Sharing out the kinetic energy in H₅⁴⁺ as an evenly spaced chain

Nuclei 1–5, each of charge 1, are fixed on the z axis at 0, 0.8, 1.6, 2.4 and 3.2. An electron in ℝ³, at distances r₁, …, r₅ from them, has H = −½Δ − 1/r₁ − … − 1/r₅ in atomic units. How well do fragments of fewer than 5 nuclei bound its ground energy E from below?

Bounds are rounded outwards (lower ones down, upper ones up). Gaps, and the percentages of them closed, come from the printed bounds.

The point group D∞h makes the sites within {1,5} and {2,4} equivalent. The distances are
site | to 1 | to 2 | to 3 | to 4 | to 5
1 | 0 | 0.8 | 1.6 | 2.4 | 3.2
2 | 0.8 | 0 | 0.8 | 1.6 | 2.4
3 | 1.6 | 0.8 | 0 | 0.8 | 1.6

If H is an average of Hamiltonians with charges on fewer sites, E is at least the average of their ground energies, since H's ground state is a trial state for each of these fragments. If each fragment's weight is shared among its images under D∞h, it's enough to match the total charges 2 on {1,5}, 2 on {2,4} and 1 on {3}. Single atoms do best with charge 5 each and the weights 2/5, 2/5 and 1/5, which gives E ≥ −12.5. For more sites, a search with linear programs picks weights, and charges in steps of 0.5. Pairs are certified in spheroidal coordinates, larger fragments by Birman–Schwinger.

With nearest-neighbour pairs:
−½Δ − 3/r₁ − 2/r₂ (sites 0.8 apart) ≥ −7.219, weight 2/3
−½Δ − 2/r₂ − 3/r₃ (sites 0.8 apart) ≥ −7.219, weight 1/3
The charges add up: (2/3)(3) = 2 on {1,5}; (2/3)(2) + (1/3)(2) = 2 on {2,4}; (1/3)(3) = 1 on {3}. So E ≥ −(2/3)(7.219) − (1/3)(7.219) ≥ −7.219.

With all pairs:
−½Δ − 2.5/r₁ − 2.5/r₃ (sites 1.6 apart) ≥ −4.976, weight 2/5
−½Δ − 2.5/r₁ − 2.5/r₄ (sites 2.4 apart) ≥ −4.242, weight 2/5
−½Δ − 2.5/r₂ − 2.5/r₄ (sites 1.6 apart) ≥ −4.976, weight 1/5
The charges add up: (2/5)(2.5) + (2/5)(2.5) = 2 on {1,5}; (2/5)(2.5) + (1/5)(5) = 2 on {2,4}; (2/5)(2.5) = 1 on {3}. So E ≥ −(2/5)(4.976) − (2/5)(4.242) − (1/5)(4.976) ≥ −4.683.

With triples:
−½Δ − 1/r₁ − 1.5/r₂ − 2/r₄ (sites 0.8, 2.4, 1.6 apart) ≥ −3.639, weight 2/5
−½Δ − 2/r₁ − 2/r₃ − 2/r₅ (sites 1.6, 3.2, 1.6 apart) ≥ −4.613, weight 2/5
−½Δ − 1.5/r₂ − 1/r₃ − 1.5/r₄ (sites 0.8, 1.6, 0.8 apart) ≥ −3.705, weight 1/5
The charges add up: (2/5)(1) + (2/5)(4) = 2 on {1,5}; (2/5)(3.5) + (1/5)(3) = 2 on {2,4}; (2/5)(2) + (1/5)(1) = 1 on {3}. So E ≥ −(2/5)(3.639) − (2/5)(4.613) − (1/5)(3.705) ≥ −4.042.

With quadruples:
−½Δ − 1/r₁ − 1/r₂ − 0.5/r₃ − 1.5/r₄ (sites 0.8, 1.6, 2.4, 0.8, 1.6, 0.8 apart) ≥ −3.063, weight 1/8
−½Δ − 1/r₁ − 1/r₂ − 1/r₃ − 1.5/r₄ ≥ −3.777, weight 3/8
−½Δ − 1/r₁ − 1/r₂ − 1.5/r₃ − 2/r₅ (sites 0.8, 1.6, 3.2, 0.8, 2.4, 1.6 apart) ≥ −4.233, weight 3/8
−½Δ − 1.5/r₁ − 1.5/r₂ − 1.5/r₄ − 1.5/r₅ (sites 0.8, 2.4, 3.2, 1.6, 2.4, 0.8 apart) ≥ −4.577, weight 1/8
The charges add up: (1/8)(1) + (3/8)(1) + (3/8)(3) + (1/8)(3) = 2 on {1,5}; (1/8)(2.5) + (3/8)(2.5) + (3/8)(1) + (1/8)(3) = 2 on {2,4}; (1/8)(0.5) + (3/8)(1) + (3/8)(1.5) = 1 on {3}. So E ≥ −(1/8)(3.063) − (3/8)(3.777) − (3/8)(4.233) − (1/8)(4.577) ≥ −3.959.

All 5 nuclei together, with 20 Sturmian shells each, give −3.8530 ≤ E ≤ −3.8518 in 0.9 s. Gaps are measured from −3.8518.
fragments | site sets tried | lower | gap/(−E) | previous gap closed | added time
atoms | 3 | −12.5 | 225% | – | –
nearest-neighbour pairs | 2 | −7.219 | 87% | 61% | 0.4 s
all pairs | 6 | −4.683 | 22% | 75% | 0.3 s
triples | 6 | −4.042 | 4.9% | 77% | 7.8 s
quadruples | 3 | −3.959 | 2.8% | 44% | 11 s

By weight, the chosen pairs are 1.92 apart, against 1.60 over all 10 pairs. Searching again without one pair and its equivalents takes −4.683 to −5.172 for {1,3}, −4.914 for {2,4} and −4.766 for {1,4}. The pair bound lets each fragment choose its own state, with these uncertified moments:
state | ⟨−½Δ⟩ | ⟨1/r⟩ at 1,5 | ⟨1/r⟩ at 2,4 | ⟨1/r⟩ at 3
{1,3}, charges 2.5, 2.5 | 2.74 | 1.54 | – | 1.54
{1,4}, charges 2.5, 2.5 | 2.87 | 1.42 | 1.42 | –
{2,4}, charges 2.5, 2.5 | 2.74 | – | 1.54 | –
all 5 | 1.4 | 0.708 | 1.18 | 1.47
On average they pay 2.79 of kinetic energy for 7.47 of attraction, where the real state pays 1.4 for 5.3.

The nuclei repel by at least 8.020, so the −7.219 from nearest-neighbour pairs, unlike the atoms' bound, puts this geometry above −0.5, the energy of hydrogen and 4 distant bare nuclei.